Vibrational levels v = 0 to 4 of ⁷Li⁹Be

The ²Σ⁺ state of ⁷Li⁹Be, not rotating and with electron spin ignored, is modelled in cm⁻¹ on the whole line by

H = −7.222 d²/dx² + V, V = 4042y² + 360y³ − 190y⁴ − 240y⁵, y = 1 − e⁻ˣ < 1.

Here x = 1.3(r − 2.571) for a bond length r in Å, and the reduced mass 3.9449 u gives the kinetic coefficient K = 7.222. V was fitted to B3LYP/def2-TZVPP energies from 2.17 to 3.40 Å (rms error 0.8 cm⁻¹ about its unrounded minimum) and made to keep a single well outside that range; the rounded numbers define H.

Enclose the eigenvalues E₀ < … < E₄. Could a single Morse curve have these 5 levels? All claims are about this model, not about experiment.

Bounds, including derived ones and any figure marked "at least", are rounded outwards (lower ones down, upper ones up). Unless stated otherwise, widths and differences come from the printed numbers.

A lower bound on E₄ from a trial function needs one on E₅ first. The Morse curve M = 3860(y + 0.016)² − 17 lies under V, since V − M ≈ 16.01 − 123.5y + 182y² + 360y³ − 190y⁴ − 240y⁵ is never negative for y ≤ 1 (Sturm's theorem). Its levels, 339.2705(v + ½) − 7.222(v + ½)² − 17, are lower bounds by the min–max principle: E₀ ≥ 150.8, E₁ ≥ 475.6, E₂ ≥ 786.0, E₃ ≥ 1081.9, E₄ ≥ 1363.4 and E₅ ≥ 1630.5.

As trial functions take φ_v = exp(−(23.2 − v)x − 23.5e⁻ˣ) L_v^(46.4 − 2v)(47e⁻ˣ), with L a Laguerre polynomial. They are the eigenfunctions of a Morse curve close to 3988.3(y + 0.00851)², and their mean energies ε and variances σ² are rational. Kato's inequalities, ε − σ²/(β − ε) ≤ E_v ≤ ε + σ²/(ε − α) for E_(v−1) ≤ α < ε < β ≤ E_(v+1), pass each level's best bound so far to its neighbour. Going down, the first step is 1395.772 − 128.1/(1630.5 − 1395.772) for E₄. Going up from E₀ ≤ 169.08, the first step is 496.816 + 90.49/327.736 for E₁.

v | ε | σ² | lower | upper
0 | 169.072 | 51.76 | 168.91 | 169.08
1 | 496.816 | 90.49 | 496.52 | 497.10
2 | 810.679 | 76.80 | 810.42 | 810.93
3 | 1110.406 | 81.83 | 1110.11 | 1110.68
4 | 1395.772 | 128.1 | 1395.22 | 1396.23

Lehmann's method uses all functions at once: if (H − λ)(H − 1630.5) is negative on a j-dimensional space, at least j levels lie between λ and 1630.5, and as at most 5 lie below that, E_(5−j) > λ. Take exp(−(19.2 + k)x − 23.5e⁻ˣ) for k = 0, …, N − 1, which span φ₀ to φ₄ at N = 5. With Ritz values from above, the widths, in parts per million of the fundamental (327.9 cm⁻¹), are as follows. The first row is the table above, and the others are taken before rounding. Only the first row's time includes optimizing the exponents.

functions | E₀ | E₁ | E₂ | E₃ | E₄ | time
one each | 520 | 1800 | 1600 | 1700 | 3100 | 400 ms
N = 5 | 3.3 | 38 | 130 | 390 | 1500 | 8 ms
N = 9 | <0.001 | <0.001 | 0.0050 | 0.016 | 7.0 | 10 ms
N = 13 | <0.001 | <0.001 | <0.001 | <0.001 | 0.0066 | 10 ms

Combining the same 5 functions divides the width by 160 for E₀, and by 2.1 for E₄. For v = 1 and 2, ε is provably below E_v (by up to 0.030), so the mean alone would have been a false upper bound. The best of these enclosures for ⁷Li⁹Be, rounded outwards, are:

v | E_v | E_v − 2E_(v−1) + E_(v−2)
0 | [168.93466, 168.93467] | –
1 | [496.83698, 496.83699] | –
2 | [810.70931, 810.70932] | [−14.03001, −14.02997]
3 | [1110.37030, 1110.37031] | [−14.21136, −14.21132]
4 | [1395.64628, 1395.64629] | [−14.38503, −14.38499]

A Morse spectrum has equal second differences, so these levels are not one. Extrapolating it from the lowest three gives 6E₂ − 8E₁ + 3E₀ for v = 4. That lies in [1396.36392, 1396.36409], and is too high by at least 0.71 cm⁻¹.

Gaps and ratios use the printed bounds unless stated. Intermediate decimals and uncertified values are each rounded from full precision.